Lower bounds from smaller clusters, for charges (+2, −3, +3, −2) of masses (5, 5, 1, 1)

Four point charges move in continuous three-dimensional space, with H = Σ pᵢ²/2mᵢ + Σᵢ<ⱼ qᵢqⱼ/rᵢⱼ and ħ = 1. Particles 1 to 4 have charges +2, −3, +3, −2 and masses 5, 5, 1, 1. E is the bottom of the spectrum, at zero total momentum. Labels such as 12 name groups of particles. Bound E by splitting H.

Bounds are rounded outwards (lower ones down, upper ones up). Gaps, and percentages of them, come from the printed numbers.

If H is split into pieces, E is at least the sum of their ground energies. An attraction −g/r with kinetic energy νk²/2, where the momentum k is conjugate to the separation, has the ground energy −g²/(2ν). An isolated pair has ν = 1/mᵢ + 1/mⱼ:
attracting pairs | g | ν | energy alone
12 | 6 | 0.4 | −45
14 | 4 | 1.2 | −20/3
23 | 9 | 1.2 | −33.75
34 | 6 | 2 | −9

Drop the repulsions (13, 24) and divide each particle's kinetic energy equally among its attractions. Rounded down, the pairs get ν₁₂ = 0.2; ν₁₄ = ν₂₃ = 0.6; ν₃₄ = 1, so E ≥ −½[36/0.2 + 16/0.6 + 81/0.6 + 36/1] ≥ −188.84. Better, particle 1 gives all to 12; 2 gives all to 12; 3 gives 0.95 to 23 and 0.05 to 34; 4 gives 0.42 to 14 and 0.58 to 34. Then ν₁₂ = 0.4; ν₁₄ = 0.42; ν₂₃ = 0.95; ν₃₄ = 0.63, and E ≥ −½[36/0.4 + 16/0.42 + 81/0.95 + 36/0.63] ≥ −135.26.

At zero total momentum p₁ can be eliminated, and any combination Σcₙpₙ with cⱼ − cᵢ = 1 (and c₁ = 0) is conjugate to the separation of i and j. A semidefinite program picks
k₁₂ = p₂ + 0.69p₃ + 0.49p₄, ν₁₂ = 0.384
k₁₄ = 0.08p₂ + 0.19p₃ + p₄, ν₁₄ = 0.622
k₂₃ = −0.09p₂ + 0.91p₃ + 0.2p₄, ν₂₃ = 1.045
k₃₄ = −0.03p₂ − 0.35p₃ + 0.65p₄, ν₃₄ = 1.039
To three decimals, Σνk² is 0.397p₂² + 1.198p₃² + 1.195p₄² + 0.399p₂·p₃ + 0.398p₂·p₄ + 0.404p₃·p₄, and twice the kinetic energy is 0.4p₂² + 1.2p₃² + 1.2p₄² + 0.4p₂·p₃ + 0.4p₂·p₄ + 0.4p₃·p₄. Unrounded, the latter minus the former is positive semidefinite. So E ≥ −½[36/0.384 + 16/0.622 + 81/1.045 + 36/1.039] ≥ −115.82.

A triple can also keep part of a repulsion. Each takes a positive part of the kinetic form, which fixes its three ν (rounded here, with their shares of the isolated values; the rest of each is spent in triples that lack that pair). Its energy is at least inf (hφ)/φ for its Hamiltonian h and any φ > 0 (Barta). Here log φ is a polynomial of 255 terms in compactified distances, and Bernstein expansions verify the infimum. With optimized shares:
124: potential −1.8/r₁₂ − 4/r₁₄ + 3.36/r₂₄, with ν₁₂ = 0.1229 (31%), ν₁₄ = 0.5743 (48%), ν₂₄ = 0.3200 (27%). Its pair 14 alone would have −13.93, and the triple is above −14.048.
123: potential −4.2/r₁₂ − 6.93/r₂₃ + 6/r₁₃, with ν₁₂ = 0.2767 (69%), ν₂₃ = 0.7184 (60%), ν₁₃ = 0.5431 (45%). Its pair 23 alone would have −33.42, and the triple is above −33.681.
234: potential −2.07/r₂₃ − 6/r₃₄ + 2.64/r₂₄, with ν₂₃ = 0.4619 (38%), ν₃₄ = 1.6952 (85%), ν₂₄ = 0.5054 (42%). Its pair 34 alone would have −10.62, and the triple is above −10.674.
No attraction goes to 134. So E ≥ −14.048 − 33.681 − 10.674 ≥ −58.41.

From above, 200 correlated Gaussians give E ≤ −56.29, in ball arithmetic. Relative to that energy:
pieces | E ≥ | gap | seconds
pairs, equal shares | −188.84 | 235% | –
pairs, tuned shares | −135.26 | 140% | –
pairs, mixed momenta | −115.82 | 106% | 0.03
triples | −58.41 | 3.8% | 65
Thus −58.41 ≤ E ≤ −56.29, from the row for triples. Triples close 96% of the gap that pairs leave.

The rest is uncertified. The triples' own trial energies add up to −57.97, so up to about 21% of their gap comes from bounding them, and the rest from the splitting. With the repulsions dropped, the best triples would give about −113. In the Gaussian state the repulsion is 18.2 (13) and 12.0 (24), or 51% of the pairs' gap of 59.53. Each triple's mean in that state exceeds its bound. The last column is the loss, relative to |E|, of the best splitting without that triple and its copies.
triple | mean | excess, over all copies | loss without it
124 | −13.315 | 0.733 | 8.7%
123 | −32.919 | 0.762 | 44%
234 | −10.063 | 0.611 | 12%

The relaxations' optimal ⟨1/r⟩, beside the Gaussian state's:
pairs | coupling | pairs' optimum | triples' optimum | Gaussians
12 | −6 | 15.6 | 13 | 14.5
13 | +6 | dropped | 2.6 | 3.04
14 | −4 | 6.43 | 2.7 | 2.04
23 | −9 | 8.61 | 3.9 | 3.49
24 | +6 | dropped | 2.0 | 2.00
34 | −6 | 5.77 | 3.1 | 2.76